Ground-state phase diagram of the 3-state Potts model on the fcc lattice

The infinite fcc lattice consists of the integer points (x, y, z) with x + y + z even, with metric R² = x² + y² + z². Each site has one of 3 colours s, and H = Σ J δ(sᵢ, sⱼ), counting each pair once, with couplings labelled by symmetry class.

class | R² | example | pairs per site
1 | 2 | (0,0,0) to (1,1,0) | 6
3 | 6 | (0,0,0) to (2,1,1) | 12

Bound the ground-state energy per site, E₀, for all real J₁ and J₃.

With spatial averages P = ⟨δ(sᵢ, sⱼ)⟩, the energy per site is E = 6J₁P₁ + 12J₃P₃. An inequality that holds in every state of a small cluster can be averaged over all the cluster's symmetry images. That makes it a linear constraint on these moments in any configuration, periodic or not. Below, a, b, c, … are the values on a cluster's sites, in order, and brackets give the classes of their pairs.

On the triangle a (0,0,0), b (1,1,0), c (−1,0,1) [ab, ac in class 1; bc in 3], weights −1, 1, 1 give ⟨Σ N²⟩ = 3 − 4P₁ + 2P₃ ≥ 1, or L₁ = 1 − 2P₁ + P₃ ≥ 0. Here N is the total weight of the sites of one colour, and 3 integers with a given sum have the least Σ N² when as equal as possible.
On the triangle a (2,0,0), b (1,1,0), c (0,−1,1) [ab in 1; ac, bc in 3], weights 1, 1, −1 give ⟨Σ N²⟩ = 3 + 2P₁ − 4P₃ ≥ 1, or L₂ = 1 + P₁ − 2P₃ ≥ 0.
On the tetrahedron a (0,−1,−1), b (2,0,0), c (1,1,0), d (1,0,1) [bc, bd, cd in 1; ab, ac, ad in 3], unit weights give ⟨Σ N²⟩ = 4 + 6P₁ + 6P₃ ≥ 4+1+1, or L₃ = −1 + 3P₁ + 3P₃ ≥ 0.
On the regular tetrahedron a (0,0,0), b (1,1,0), c (1,0,1), d (0,1,1) [all pairs in class 1], unit weights give ⟨Σ N²⟩ = 4 + 12P₁ ≥ 4+1+1, or L₄ = −1 + 6P₁ ≥ 0.
On the centred triangle a (0,1,−1), b (−1,−1,0), c (0,0,0), d (1,0,1) [ac, bc, cd in 1; ab, ad, bd in 3], weights 1, 1, −1, 1 give ⟨Σ N²⟩ = 4 − 6P₁ + 6P₃ ≥ 1+1, or L₅ = 1 − 3P₁ + 3P₃ ≥ 0.
On the sites of L₃, weights −1, 1, 1, 1 give ⟨Σ N²⟩ = 4 + 6P₁ − 6P₃ ≥ 1+1, or L₆ = 1 + 3P₁ − 3P₃ ≥ 0.

These enclose a polygon with 6 vertices. As E is linear, its least value at a vertex bounds E₀ from below.

vertex | k with Lₖ = 0 | P₁ | P₃ | E
I | 1, 2 | 1 | 1 | 6J₁ + 12J₃
II | 3, 5 | 1/3 | 0 | 2J₁
III | 4, 6 | 1/6 | 1/2 | J₁ + 6J₃
IV | 1, 5 | 2/3 | 1/3 | 4J₁ + 4J₃
V | 2, 6 | 1/3 | 2/3 | 2J₁ + 8J₃
VI | 3, 4 | 1/6 | 1/6 | J₁ + 2J₃

Periodic structures realize these:
I: colour 1 everywhere.
II: colour 1 where z ≡ 0 mod 3; colour 2 for 1; otherwise colour 3 (3-site cell).
III: colour 1 where x − z ≡ 0 mod 3; colour 2 for 1; otherwise colour 3 (3-site cell).
IV: colour 1 where z ≡ 0, 1 mod 4; otherwise colour 2 (4-site cell).
V: colour 1 where 2x + z ≡ 0, 1 mod 4; otherwise colour 2 (4-site cell).
VI: colour 1 at (0,0,0); colour 2 at (0,1,1); otherwise colour 3, with periods (2,0,0), (0,2,0), (0,0,2) (4-site cell).

As all 6 are realized, the bound is always exact. A realized vertex is a ground state wherever no adjacent vertex (in brackets) is lower:
I: J₁ + 4J₃ ≤ 0 (IV), J₁ + J₃ ≤ 0 (V).
II: J₁ + 2J₃ ≥ 0 (IV), 2J₃ ≥ J₁ (VI).
III: J₁ + 2J₃ ≥ 0 (V), J₃ ≤ 0 (VI).
IV: J₁ + 4J₃ ≥ 0 (I), J₁ + 2J₃ ≤ 0 (II).
V: J₁ + J₃ ≥ 0 (I), J₁ + 2J₃ ≤ 0 (III).
VI: J₁ ≥ 2J₃ (II), J₃ ≥ 0 (III).

The last table starts from the box in which each moment has its own range, and admits the Lₖ by cluster size. It counts the region's vertices and those that a structure realizes. The searches whose results were kept took 0.6 s.

inequalities | vertices | realized | relative area
none | 4 | 1 | 2.77
up to 3 sites | 4 | 1 | 1.38
up to 4 sites | 6 | 6 | 1.00